Gap of a frustration-free condensate with 4 modes

N bosons with annihilators a, b, c, d have the Hamiltonian H/N, where H = B₁†B₁ + B₂†B₂ + B₃†B₃ + B₄†B₄ and
B₁ = a² − d²
B₂ = 2ac − bc
B₃ = b² − 4d²
B₄ = bc − 2c²
Bound the least nonzero level Δ as N → ∞.

All bounds are rounded outwards (lower ones down, upper ones up). The percentage width comes from the printed bounds.

H is a sum of positive terms hᵢⱼ, one for each pair of particles. On monomials in the creation operators it acts by differentiation, and is an integer matrix. Two particles: H = [[2,0,−2], [0,2,−8], [−2,−8,34]] on a²,b²,d²; H = [[4,−2,0], [−2,2,−4], [0,−2,8]] on ac,bc,c²; and H = 0 on any other pair. So a pair term has norm 36.

Upper bounds. A condensate φ on which every B vanishes has zero energy. Move one boson to an eigenvector of the weighted sum of ∇B∇Bᵀ/|φ|². That state is an eigenstate of H/N up to an error of order 1/√N, so each nonzero eigenvalue x is at least Δ. A search for condensates with low x gave these examples. By amplitudes a:b:c:d,
1:2:0:1 has [[2,0,0,−2], [0,8,0,−16], [0,0,2,0], [−2,−16,0,34]]/3, x(3x − 2)(3x² − 44x + 32) = 0, so Δ ≤ 2/3.
1:2:1:1 has [[8,−2,0,−4], [−2,18,−2,−32], [0,−2,4,0], [−4,−32,0,68]]/7, x(49x³ − 686x² + 1240x − 528) = 0, so Δ ≤ 0.6461.

Lower bounds. H² sums products of pair terms that coincide (≥ 0), share one particle (T) or are disjoint (R ≥ 0). If T + tR ≥ κH for n particles and some fixed t, averaging over the n-subsets of N particles gives T + tR(n − 3)/(N − 3) ≥ κH(N − 2)/(n − 2). For large N the left side is at most H², so Δ ≥ κ/(n − 2). For n = 3, κ is the least generalized eigenvalue away from the zero mode. On the classes of connected states on which H acts, leaving out repeated spectra:
a³,ab²,ad²: H = [[6,0,−2], [0,2,−8], [−6,−8,34]], T = [[24,0,−8], [0,0,0], [−24,0,8]], κ(κ − 4) = 0, κ = 0
a²c,abc,ac²,b²c,bc²,c³,cd²: H = [[10,−2,0,0,0,0,−2], [−4,6,−4,−4,0,0,0], [0,−2,16,0,−4,0,0], [0,−2,0,6,−4,0,−8], [0,0,−4,−4,12,−12,0], [0,0,0,0,−4,24,0], [−2,0,0,−8,0,0,34]], T = [[64,−20,0,8,0,0,−16], [−40,24,−48,−24,24,0,40], [0,−24,168,24,−88,24,0], [8,−12,24,24,−32,48,−32], [0,12,−88,−32,120,−312,32], [0,0,8,16,−104,408,0], [−16,20,0,−32,32,0,0]], 219κ⁶ − 8202κ⁵ + 96040κ⁴ − 344192κ³ − 295040κ² + 2156864κ − 787968 = 0, κ = −2.284
a²d,b²d,d³: H = [[2,0,−6], [0,2,−24], [−2,−8,102]], T = [[8,32,−408], [32,128,−1632], [−136,−544,6936]], κ(κ − 68) = 0, κ = 0
acd,bcd,c²d: H = [[4,−2,0], [−2,2,−4], [0,−2,8]], T = [[0,0,0], [0,0,0], [0,0,0]], κ² = 0, κ = 0
That proves nothing.
For n = 4, t = 1, κ is the least generalized eigenvalue away from the zero mode. On the classes of connected states on which H acts:
a⁴,a²b²,a²d²,b⁴,b²d²,d⁴: H = [[12,0,−2,0,0,0], [0,4,−8,0,−2,0], [−12,−8,36,0,0,−12], [0,0,0,12,−8,0], [0,−2,0,−48,36,−48], [0,0,−2,0,−8,204]], T + R = [[120,0,−24,0,0,24], [0,8,−32,0,−8,192], [−144,−32,176,0,96,−2448], [0,0,0,120,−96,384], [0,−8,96,−576,776,−9792], [24,32,−408,384,−1632,34680]], 19κ⁵ − 3682κ⁴ + 78888κ³ − 556160κ² + 1183232κ − 180224 = 0, κ = 0.1648
a³b,ab³,abd²: H = [[6,0,−2], [0,6,−8], [−6,−24,34]], T + R = [[24,0,−8], [0,24,−32], [−24,−96,136]], (κ − 4)² = 0, κ = 4
the 13 states connected to a³c: κ = −1.722
a³d,ab²d,ad³: H = [[6,0,−6], [0,2,−24], [−6,−8,102]], T + R = [[48,32,−432], [96,128,−1632], [−432,−544,6960]], κ² − 72κ + 256 = 0, κ = 36 − 4√65
a²bd,b³d,bd³: H = [[2,0,−6], [0,6,−24], [−2,−24,102]], T + R = [[8,96,−408], [32,408,−1728], [−136,−1728,7320]], κ² − 72κ + 16 = 0, κ = 36 − 16√5
a²cd,abcd,ac²d,b²cd,bc²d,c³d,cd³: H = [[10,−2,0,0,0,0,−6], [−4,6,−4,−4,0,0,0], [0,−2,16,0,−4,0,0], [0,−2,0,6,−4,0,−24], [0,0,−4,−4,12,−12,0], [0,0,0,0,−4,24,0], [−2,0,0,−8,0,0,102]], T + R = [[72,−20,0,40,0,0,−456], [−40,24,−48,−24,24,0,120], [0,−24,168,24,−88,24,0], [40,−12,24,152,−32,48,−1728], [0,12,−88,−32,120,−312,96], [0,0,8,16,−104,408,0], [−152,20,0,−576,32,0,6936]], κ = −0.01936
That proves nothing.

Lower bounds on Δ as n grows. Knabe's version uses only the n-particle gap ε and the pair term's norm, and the other columns are κ/(n − 2):
n | largest matrix | gap ε of H ≥ | Knabe (ε − 36)/(n − 2) | t = 0 | t = 1 | t = 100 | seconds
3 | 7 | 2 | none | fails (≈ −2.3) | fails (≈ −2.3) | fails (≈ −2.3) | 0.03
4 | 13 | 2.226 | none | fails (≈ −1.0) | fails (≈ −0.86) | fails (≈ −0.73) | 0.02
5 | 22 | 2.521 | none | fails (≈ −0.54) | fails (≈ −0.40) | fails (≈ −0.19) | 0.02
7 | 50 | 3.29 | none | fails (≈ −0.21) | fails (≈ −0.11) | 0.0552 | 0.05
10 | 125 | 4.847 | none | fails (≈ −0.069) | 0.00263 | 0.156 | 0.2
15 | 372 | 8.35 | none | fails (≈ −0.010) | 0.0609 | 0.277 | 1

So 0.277 ≤ Δ ≤ 0.6461, a width of 57% of the upper bound. A worst state (uncertified) at n = 15, t = 100 has mean composition 14:56:16:14%, against 14.3:57.1:14.3:14.3% for the best condensate above.